Ising sawtooth chain, with J₁, J₂, J₃, J₄ and h

Each cell of an infinite sawtooth chain has spins a and b, each ±1. A prime marks a spin of the previous cell, and a double prime one of the cell before that. The energy is the sum over cells of w = J₁aa′ + J₂(ab + ab′) + J₃bb″ + J₄aa′b′ − h(a + b). Bound the least energy per cell, E₀, over all sequences, for (J₁, J₂, J₃, J₄, h) = (2, −2, 1, 1, 1), (2, 2, 2, −1, 1) and (6, 5, −8, 2, 11).

Write a cell (a, b) as U = ++, X = +−, Y = −+ or D = −−. A sequence is a walk v → v′ on 16 states, the last two cells, and w(x) is the cost of appending x. For any function u, u(v′) − u(v) telescopes, so E₀ ≥ min [w + u(v′) − u(v)] over all steps. Any cycle's mean cost is an upper bound, and the best u reaches the minimum mean cycle.

For (2, −2, 1, 1, 1), no step is cheaper than appending U to XY, so E₀ ≥ −2 − 4 − 1 − 1 − 2 = −10. Let fₖ(v) = min [w + fₖ₋₁(v′)], with f₀ = 0, be the least cost of k steps from v.

v | w(U) | w(X) | w(Y) | w(D) | f₁ | f₂ | f₃ | f₄
UU | −2 | 2 | 2 | −2 | −2 | −6 | −10 | −14
UX | 0 | 4 | 0 | −4 | −4 | −10 | −14 | −16
UY | −8 | −4 | 8 | 4 | −8 | −10 | −14 | −18
UD | −2 | 2 | 2 | −2 | −2 | −8 | −12 | −14
XU | −4 | 4 | 0 | 0 | −4 | −8 | −10 | −14
XX | −2 | 6 | −2 | −2 | −2 | −12 | −14 | −18
XY | −10 | −2 | 6 | 6 | −10 | −12 | −16 | −20
XD | −4 | 4 | 0 | 0 | −4 | −10 | −12 | −16
YU | −2 | 2 | 2 | −2 | −2 | −6 | −10 | −14
YX | 0 | 4 | 0 | −4 | −4 | −10 | −14 | −16
YY | −8 | −4 | 8 | 4 | −8 | −10 | −14 | −18
YD | −2 | 2 | 2 | −2 | −2 | −8 | −12 | −14
DU | −4 | 4 | 0 | 0 | −4 | −8 | −10 | −14
DX | −2 | 6 | −2 | −2 | −2 | −12 | −14 | −18
DY | −10 | −2 | 6 | 6 | −10 | −12 | −16 | −20
DD | −4 | 4 | 0 | 0 | −4 | −10 | −12 | −16

Cutting the walk into free pieces of k steps gives E₀ ≥ min fₖ/k = −10, −6, −16/3, −5. Karp's algorithm finds the cycle (UDDY), which gives E₀ ≤ −7/2, leaving gaps of 57%, 22%, 16%, 13%. Gaps are relative to the full range of the energy per cell, from the minimum to the maximum mean cycle, 23/2. Take u = min [fₖ + (7/2)k] over k = 0 to 4. Then no excess Δ = w + u(v′) − u(v) + 7/2 is negative:

v | u | Δ(U) | Δ(X) | Δ(Y) | Δ(D)
UU | 0 | 3/2 | 2 | 1 | 0
UX | −7/2 | 6 | 6 | 1/2 | 0
UY | −9/2 | 0 | 1/2 | 23/2 | 21/2
UD | −3/2 | 2 | 2 | 1/2 | 0
XU | −1 | 1/2 | 5 | 0 | 3
XX | −5 | 11/2 | 19/2 | 0 | 7/2
XY | −13/2 | 0 | 9/2 | 23/2 | 29/2
XD | −3 | 3/2 | 11/2 | 0 | 7/2
YU | 0 | 3/2 | 2 | 1 | 0
YX | −7/2 | 6 | 6 | 1/2 | 0
YY | −9/2 | 0 | 1/2 | 23/2 | 21/2
YD | −3/2 | 2 | 2 | 1/2 | 0
DU | −1 | 1/2 | 5 | 0 | 3
DX | −5 | 11/2 | 19/2 | 0 | 7/2
DY | −13/2 | 0 | 9/2 | 23/2 | 29/2
DD | −3 | 3/2 | 11/2 | 0 | 7/2

Δ vanishes along DY → YU → UD → DD → DY, which repeats (UDDY), so E₀ = (2J₂ − 2J₃ − 2J₄ + h)/2 = −7/2. No other cycle ties. A cheapest fault, …(UDDY) UDY (UDDY)…, pays 1/2 on UD → DY. Now vary J₂ alone. As E₀ is concave, certificates at the crossings and limits (not shown) prove the whole table.

a ground state | E₀ | range
(U) | 2 + 2J₂ | J₂ ≤ −7/2
(UDDY) | (2J₂ − 3)/2 | −7/2 ≤ J₂ ≤ −3/2
(UY) | −3 | −3/2 ≤ J₂ ≤ 1/2
(UYXX) | (−5 − 2J₂)/2 | 1/2 ≤ J₂ ≤ 9/2
(X) | 2 − 2J₂ | J₂ ≥ 9/2

For (2, 2, 2, −1, 1), no step is cheaper than appending X to UD, so E₀ ≥ −2 − 4 − 2 − 1 = −9.

v | w(U) | w(X) | w(Y) | w(D) | f₁ | f₂ | f₃ | f₄
UU | 5 | −1 | −3 | −1 | −3 | −10 | −15 | −20
UX | 3 | −3 | −1 | 1 | −3 | −8 | −13 | −16
UY | 3 | −3 | −1 | 1 | −3 | −8 | −13 | −18
UD | −3 | −9 | 5 | 7 | −9 | −14 | −19 | −22
XU | 1 | 3 | −7 | 3 | −7 | −10 | −15 | −20
XX | −1 | 1 | −5 | 5 | −5 | −10 | −13 | −18
XY | −1 | 1 | −5 | 5 | −5 | −8 | −13 | −18
XD | −7 | −5 | 1 | 11 | −7 | −14 | −17 | −22
YU | 5 | −1 | −3 | −1 | −3 | −10 | −15 | −20
YX | 3 | −3 | −1 | 1 | −3 | −8 | −13 | −16
YY | 3 | −3 | −1 | 1 | −3 | −8 | −13 | −18
YD | −3 | −9 | 5 | 7 | −9 | −14 | −19 | −22
DU | 1 | 3 | −7 | 3 | −7 | −10 | −15 | −20
DX | −1 | 1 | −5 | 5 | −5 | −10 | −13 | −18
DY | −1 | 1 | −5 | 5 | −5 | −8 | −13 | −18
DD | −7 | −5 | 1 | 11 | −7 | −14 | −17 | −22

So E₀ ≥ min fₖ/k = −9, −7, −19/3, −11/2. Karp's algorithm finds the cycle (XYYD), which gives E₀ ≤ −9/2, leaving gaps of 29%, 16%, 12%, 6.5%. Gaps are relative to the full range, 31/2. Take u = min [fₖ + (9/2)k] over k = 0 to 4. Then no excess Δ = w + u(v′) − u(v) + 9/2 is negative:

v | u | Δ(U) | Δ(X) | Δ(Y) | Δ(D)
UU | −2 | 19/2 | 11/2 | 7/2 | 0
UX | 0 | 5 | 1/2 | 3 | 1/2
UY | 0 | 11/2 | 3/2 | 7/2 | 0
UD | −11/2 | 9/2 | 0 | 29/2 | 12
XU | −5/2 | 6 | 10 | 0 | 9/2
XX | −1 | 2 | 11/2 | 0 | 11/2
XY | −1/2 | 2 | 6 | 0 | 9/2
XD | −5 | 0 | 7/2 | 10 | 31/2
YU | −2 | 19/2 | 11/2 | 7/2 | 0
YX | 0 | 5 | 1/2 | 3 | 1/2
YY | 0 | 11/2 | 3/2 | 7/2 | 0
YD | −11/2 | 9/2 | 0 | 29/2 | 12
DU | −5/2 | 6 | 10 | 0 | 9/2
DX | −1 | 2 | 11/2 | 0 | 11/2
DY | −1/2 | 2 | 6 | 0 | 9/2
DD | −5 | 0 | 7/2 | 10 | 31/2

Δ vanishes along YD → DX → XY → YY → YD, which repeats (XYYD), so E₀ = (2J₄ + h − 2J₂ − 2J₃)/2 = −9/2. No other cycle ties. A cheapest fault, …(XYYD) XUYD (XYYD)…, pays 2 on DX → XU. Now vary h ≥ 0 alone.

a ground state | E₀ | range
(XYYD) | (h − 10)/2 | 0 ≤ h ≤ 2
(UYXX) | (−6 − h)/2 | 2 ≤ h ≤ 6
(UUXX) | −h | 6 ≤ h ≤ 7
(U) | 7 − 2h | h ≥ 7

For (6, 5, −8, 2, 11), no step is cheaper than appending U to UD, so E₀ ≥ −6 − 8 + 2 − 22 = −34.

v | w(U) | w(X) | w(Y) | w(D) | f₁ | f₂ | f₃ | f₄
UU | −12 | 16 | −26 | 22 | −26 | −54 | −80 | −108
UX | −26 | 2 | −12 | 36 | −26 | −36 | −64 | −90
UY | −28 | 0 | −10 | 38 | −28 | −54 | −82 | −108
UD | −34 | −6 | −4 | 44 | −34 | −44 | −72 | −98
XU | 4 | 0 | −10 | 6 | −10 | −38 | −64 | −92
XX | −10 | −14 | 4 | 20 | −14 | −28 | −48 | −74
XY | −12 | −16 | 6 | 22 | −16 | −42 | −66 | −92
XD | −18 | −22 | 12 | 28 | −22 | −36 | −56 | −82
YU | −12 | 16 | −26 | 22 | −26 | −54 | −80 | −108
YX | −26 | 2 | −12 | 36 | −26 | −36 | −64 | −90
YY | −28 | 0 | −10 | 38 | −28 | −54 | −82 | −108
YD | −34 | −6 | −4 | 44 | −34 | −44 | −72 | −98
DU | 4 | 0 | −10 | 6 | −10 | −38 | −64 | −92
DX | −10 | −14 | 4 | 20 | −14 | −28 | −48 | −74
DY | −12 | −16 | 6 | 22 | −16 | −42 | −66 | −92
DD | −18 | −22 | 12 | 28 | −22 | −36 | −56 | −82

So E₀ ≥ min fₖ/k = −34, −27, −82/3, −27. Karp's algorithm finds the cycle (UY), which gives E₀ ≤ −27, leaving gaps of 13%, 0, 0.61%, 0. Gaps are relative to the full range, 55. Take u = min [fₖ + 27k] over k = 0 to 4. Then no excess Δ = w + u(v′) − u(v) + 27 is negative:

v | u | Δ(U) | Δ(X) | Δ(Y) | Δ(D)
UU | 0 | 15 | 43 | 0 | 42
UX | 0 | 1 | 29 | 15 | 63
UY | −1 | 0 | 28 | 17 | 59
UD | −7 | 0 | 28 | 30 | 78
XU | 0 | 31 | 27 | 16 | 26
XX | 0 | 17 | 13 | 31 | 47
XY | 0 | 15 | 11 | 32 | 42
XD | 0 | 9 | 5 | 39 | 55
YU | 0 | 15 | 43 | 0 | 42
YX | 0 | 1 | 29 | 15 | 63
YY | −1 | 0 | 28 | 17 | 59
YD | −7 | 0 | 28 | 30 | 78
DU | 0 | 31 | 27 | 16 | 26
DX | 0 | 17 | 13 | 31 | 47
DY | 0 | 15 | 11 | 32 | 42
DD | 0 | 9 | 5 | 39 | 55

Δ vanishes along UY → YU → UY, which repeats (UY), so E₀ = J₃ − J₁ − J₄ − h = −27. No other cycle ties. A cheapest fault, …(UY) UUY (UY)…, pays 15 on YU → UU. Now vary h ≥ 0 alone.

a ground state | E₀ | range
(UY) | −16 − h | 0 ≤ h ≤ 26
(U) | 10 − 2h | h ≥ 26